An electron and a repulsive charge in a disc with a harmonic potential and a Neumann wall: local-energy bounds

In effective atomic units, H = −½∇² + 1/r + 0.0002r² acts in the 2D continuum region r < 8, with ∂ψ/∂r = 0 at r = 8. States go as e^(imφ). Bound E, the lowest level with m = −1, from both sides. Levels are counted within that sector.

Bounds, including intermediate ones, are rounded outwards (lower ones down, upper ones up). Gaps and shortfalls come from the printed numbers.

Since 1/r + 0.0002r² ≥ 0.1378, and the lowest level without it is at least 0.02648, E ≥ 0.1642.

Put r = 8x and write the radial function as r f(x). On 0 < x < 1,
  Hf = [−625x f″ − 1875f′ + (10000 + 1024x³)f]/(80000x).
The boundary condition is f′(1) = −f(1). If f > 0 inside, E lies between the extremes of the local energy e = Hf/f (Barta). For e to stay finite, f needs f′(0) = (16/3)f(0) (the cusp).

For f = a₀ + a₁x + a₂x² that means 16a₀ − 3a₁ = 0 and a₀ + 2a₁ + 3a₂ = 0, so f = 9 + 48x − 35x². Then e = (81875 − 43750x + 1152x² + 6144x³ − 4480x⁴)/(90000 + 480000x − 350000x²), which is least near x = 1 and greatest at x = 0, so 0.186 ≤ E ≤ 131/144.

Degree 3 allows:
  f = 3 + 16x + 23x² − 26x³,
  f′ = 16 + 46x − 78x²,
  f″ = 46 − 156x,
  80000x·Hf = 45000x + 473750x² − 256928x³ + 16384x⁴ + 23552x⁵ − 26624x⁶,
  e = (22500 + 236875x − 128464x² + 8192x³ + 11776x⁴ − 13312x⁵)/(120000 + 640000x + 920000x² − 1040000x³).
Expand both polynomials in x^j(1 − x)^(5 − j):
j | numerator | denominator | ratio
0 | 22500 | 120000 | 0.1875
1 | 349375 | 1240000 | 0.2818
2 | 1044036 | 4680000 | 0.2231
3 | 1269050 | 6760000 | 0.1877
4 | 702768 | 3840000 | 0.1830
5 | 137567 | 640000 | 0.2149
The denominators are positive, so f has no other zero and e is a weighted mean of the ratios. Rows 4 and 1 prove 0.1830 ≤ E ≤ 0.2818. Subdivision sharpens that to 0.1875 ≤ E ≤ 0.2367, with e least at x = 0.

Degree 8 does better:
  f = 42 + 224x + 313x² − 51x³ − 358x⁴ − 162x⁵ + 262x⁶ − 33x⁸,
  f′ = 224 + 626x − 153x² − 1432x³ − 810x⁴ + 1572x⁵ − 264x⁷,
  f″ = 626 − 306x − 4296x² − 3240x³ + 7860x⁴ − 1848x⁶,
  80000x·Hf = 675000x + 3608125x² + 4903008x³ + 193126x⁴ − 9159488x⁵ + 2567776x⁶ + 1283408x⁷ − 495888x⁸ + 268288x⁹ − 33792x¹¹,
  e = (675000 + 3608125x + 4903008x² + 193126x³ − 9159488x⁴ + 2567776x⁵ + 1283408x⁶ − 495888x⁷ + 268288x⁸ − 33792x¹⁰)/(3360000 + 17920000x + 25040000x² − 4080000x³ − 28640000x⁴ − 12960000x⁵ + 20960000x⁶ − 2640000x⁸).
Expand both polynomials in x^j(1 − x)^(10 − j):
j | numerator | denominator | ratio
0 | 675000 | 3360000 | 0.200893
1 | 10358125 | 51520000 | 0.201051
2 | 67751133 | 337520000 | 0.200732
3 | 250309690 | 1244560000 | 0.201123
4 | 574309118 | 2854800000 | 0.201173
5 | 850958692 | 4236400000 | 0.200868
6 | 823073688 | 4100080000 | 0.200746
7 | 512536102 | 2549360000 | 0.201045
8 | 196373882 | 975680000 | 0.201269
9 | 41863567 | 208560000 | 0.200727
10 | 3809563 | 18960000 | 0.200926
Rows 9 and 8, rounded outwards, prove 0.200726 ≤ E ≤ 0.201269. Subdivision sharpens that to 0.200887 ≤ E ≤ 0.200998, with e least near x = 0.96.

The next level in the sector is Δ ≈ 0.295 higher. Polynomials fitted to flatten e about a numerical solution's energy, checked exactly, give:
degree | lower | upper | gap/Δ | seconds
4 | 0.188 | 0.225 | 0.13 | 0.006
6 | 0.2000 | 0.2018 | 0.0061 | 0.01
8 | 0.200924 | 0.200971 | 1.6e-4 | 0.01
10 | 0.20094678 | 0.20094766 | 3.0e-6 | 0.02
13 | 0.20094723416 | 0.20094723494 | 2.6e-9 | 0.03

At E ≈ 0.20095 the eigenfunction's series begins 1 + 5.33x + 7.45x² − 1.20x³ − 8.72x⁴ − 2.85x⁵, and f/42 begins 1 + 5.33x + 7.45x² − 1.21x³ − 8.52x⁴ − 3.86x⁵. The printed f of degree 8 has ⟨r⟩ ≈ 6.548, against 6.548 for the eigenfunction (both uncertified). Its bounds are 3.8e-4 Δ apart, while its mean energy is only 7.5e-9 Δ above E (from unrounded values). The comparison bound falls short of the best upper bound by 0.12 Δ (potential's minimum).

The sector's lowest level of H + g/r is concave in g, with slope ⟨1/r⟩. Local-energy bounds put it above 0.216782 at g = 0.1, above 0.185014 at g = −0.1 and below 0.200948 at g = 0. The two chords give 0.1583 ≤ ⟨1/r⟩ ≤ 0.1594.